Two electrons in a prolate quantum dot

Two electrons in a trap with frequencies 1.2, 1.2 and 1 have the relative Hamiltonian H = p² + ¼[1.44(x² + y²) + z²] + λ/r on ℝ³, in oscillator units, with λ = 2. E₁ ≤ E₂ ≤ … are its triplet levels that are even in z, with angular momentum 1 about that axis.

Bounds, including ρ, are rounded outwards (lower ones down, upper ones up). Gaps come from the printed numbers.

At λ = 0, the levels (i + ½) + 1.2(j + 1), with i even and j = 1, 3, …, begin with 2.9 at (0, 1), 4.9 at (2, 1), 5.3 at (0, 3), 6.9 at (4, 1) and 7.3 at (2, 3). The tangent 2/r ≥ 3/2.25 − r²/2.25³ takes 0.3512 off each squared trap frequency, leaving modes 0.8055 and 1.0435. So E₁ ≥ 3.823 from 1.3333 + 0.5 × 0.8055 + 2 × 1.0435 and E₂ ≥ 5.434 from 1.3333 + 2.5 × 0.8055 + 2 × 1.0435.

Trial functions are rᵏ Y(l, m = 1) exp(−0.275r²), with θ the angle from the z axis and |l| ≤ k ≤ D. H sends rᵏ to [l(l + 1) − k(k + 1)]rᵏ⁻² + λrᵏ⁻¹ + (1.1k + 1.65)rᵏ + (0.0575 − 0.11 cos²θ)rᵏ⁺², and between l = 1, 3 and 5, cos²θ has diagonal 1/5, 7/15, 19/39 and couplings √(8/175) and √(40/693).

Levels rise with λ, and if Eₙ₊₁ ≥ ρ, a state with mean η < ρ and variance σ² proves Eₙ ≥ η − σ²/(ρ − η). So start from E₅ ≥ 7.3, and raise λ while the Ritz value of E₄ (D = 28) stays under that.
λ | Ritz values just below η | η − σ²/(ρ − η) | from here on
1 | 3.45, 5.30, 5.79 | 7.2422 − (1.6×10⁻²⁵)/(7.3 − 7.2422) | E₄ ≥ 7.242

At λ = 2, take ρ = 7.242. On the lowest three Ritz vectors, each negative eigenvalue μ of H − ρ against (H − ρ)² gives one of Lehmann's lower bounds ρ + 1/μ, from E₃ down. E₁'s gap is relative to its Coulomb shift 1.08.
D | functions | E₃ | E₂ | E₁ | σ² for E₁ | gap | time
4 | 6 | [6.239, 6.265] | [5.669, 5.709] | [3.97837, 3.97852] | 0.00044 | 0.014% | 7 ms
6 | 12 | [6.25865, 6.25891] | [5.6788, 5.6800] | [3.9784020, 3.9784033] | 3.7×10⁻⁶ | 0.00012% | 9 ms
8 | 20 | [6.2588521, 6.2588543] | [5.679542, 5.679557] | [3.978402593, 3.978402601] | 2.2×10⁻⁸ | 7.4×10⁻⁷% | 10 ms
For E₁ alone, ρ = 5.434 would have served too. E₁'s trial state has weights 0.9935, 0.0064 in l = 1, 3, and under 0.0001 in each other l.